A Schur complement for the three-state quantum Potts model on an open chain of three sites

The bonds ⟨ij⟩ are 1–2, 2–3. Each site has one of three colours. A bond with equal colours has energy J, and each change of one site's colour has amplitude −h. Enclose the lowest eigenvalue E₀ for
  (a) J = 3; h = 1
  (b) J = −4; h = 1 on site 2 and 2 elsewhere

Bounds, including intermediate ones, are rounded outwards (lower ones down, upper ones up). Percentages come from the rounded numbers as printed.

(a) No off-diagonal element is positive, so by Perron–Frobenius some ground state is nonnegative and has every symmetry. Up to the site permutation (1 3), and renaming the colours, the amplitudes (with their weights) are ψ₁ on AAA (3), ψ₂ on AAB (12), ψ₃ on ABA (6), ψ₄ on ABC (6). The weight w counts the configurations that share an amplitude. H is symmetric for the squared norm Σ wψ², and ⟨H⟩ = Σ wψ(Hψ)/Σ wψ². On the amplitudes, H acts as
  (Hψ)₁ = 6ψ₁ − 4ψ₂ − 2ψ₃
  (Hψ)₂ = −ψ₁ + ψ₂ − ψ₃ − 2ψ₄
  (Hψ)₃ = −ψ₁ − 2ψ₂ − ψ₃ − 2ψ₄
  (Hψ)₄ = −4ψ₂ − 2ψ₃

Single out ψ₃, which has the lowest diagonal entry. Call its index a, and write Hₐₖ for the coefficient of ψₖ in (Hψ)ₐ. The block Q of the other amplitudes has no positive off-diagonal element. So for any positive vector u, it exceeds the diagonal matrix of the ratios dₖ = (Qu)ₖ/uₖ by a sum of squares. Eliminating those amplitudes then proves H ≥ E, if E is below every dₖ and Σₖ HₐₖHₖₐ/(dₖ − E) ≤ Hₐₐ − E. With u = (1, …, 1) the ratios are 2, −2, −4, and E = −5.26 passes:
  2/(2 + 5.26) + 2/(−2 + 5.26) + 4/(−4 + 5.26) ≤ 4.0636 ≤ −1 + 5.26 = 4.26.

With u = (5, 7, 11) the ratios are 2/5, −20/7, −28/11, and E = −4.57 passes:
  2/(2/5 + 4.57) + 2/(−20/7 + 4.57) + 4/(−28/11 + 4.57) ≤ 3.5459 ≤ −1 + 4.57 = 3.57.

For an upper bound, ψ = (2, 3, 5, 5) has Hψ = (−10, −14, −23, −22) and ⟨H⟩ = (−60 − 504 − 690 − 660)/(12 + 108 + 150 + 150) = −319/70 ≤ −4.5571. Second-order perturbation theory, Hₐₐ − Σₖ HₐₖHₖₐ/(Hₖₖ − Hₐₐ), gives −1 − 2/7 − 1 − 4 ≈ −6.286, provably too low.

Hence −4.57 ≤ E₀ ≤ −4.5571, a gap of 0.28% of the trial energy's depth below the best unsymmetrized configuration (at 0). Numerically (uncertified) E₀ ≈ −4.5597, so the lower bound has 80% of the slack.

(b) Now
  (Hψ)₁ = −8ψ₁ − 8ψ₂ − 2ψ₃
  (Hψ)₂ = −2ψ₁ − 7ψ₂ − 2ψ₃ − 3ψ₄
  (Hψ)₃ = −ψ₁ − 4ψ₂ − ψ₃ − 4ψ₄
  (Hψ)₄ = −6ψ₂ − 4ψ₃

Single out ψ₁. With u = (1, …, 1) the ratios are −12, −9, −10, and E = −14.67 passes:
  16/(−12 + 14.67) + 2/(−9 + 14.67) ≤ 6.3453 ≤ −8 + 14.67 = 6.67.

With u = (3, 2, 2) the ratios are −31/3, −11, −13, and E = −13.63 passes:
  16/(−31/3 + 13.63) + 2/(−11 + 13.63) ≤ 5.6139 ≤ −8 + 13.63 = 5.63.

For an upper bound, ψ = (5, 3, 2, 2) has Hψ = (−68, −41, −27, −26) and ⟨H⟩ = (−1020 − 1476 − 324 − 312)/(75 + 108 + 24 + 24) = −1044/77 ≤ −13.5584. Second-order perturbation theory gives −8 − 16 − 2/7 ≈ −24.286, provably too low.

Hence −13.63 ≤ E₀ ≤ −13.5584, a gap of 1.3% of the trial energy's depth below the best unsymmetrized configuration (at −8). Numerically E₀ ≈ −13.5614, so the lower bound has 96% of the slack.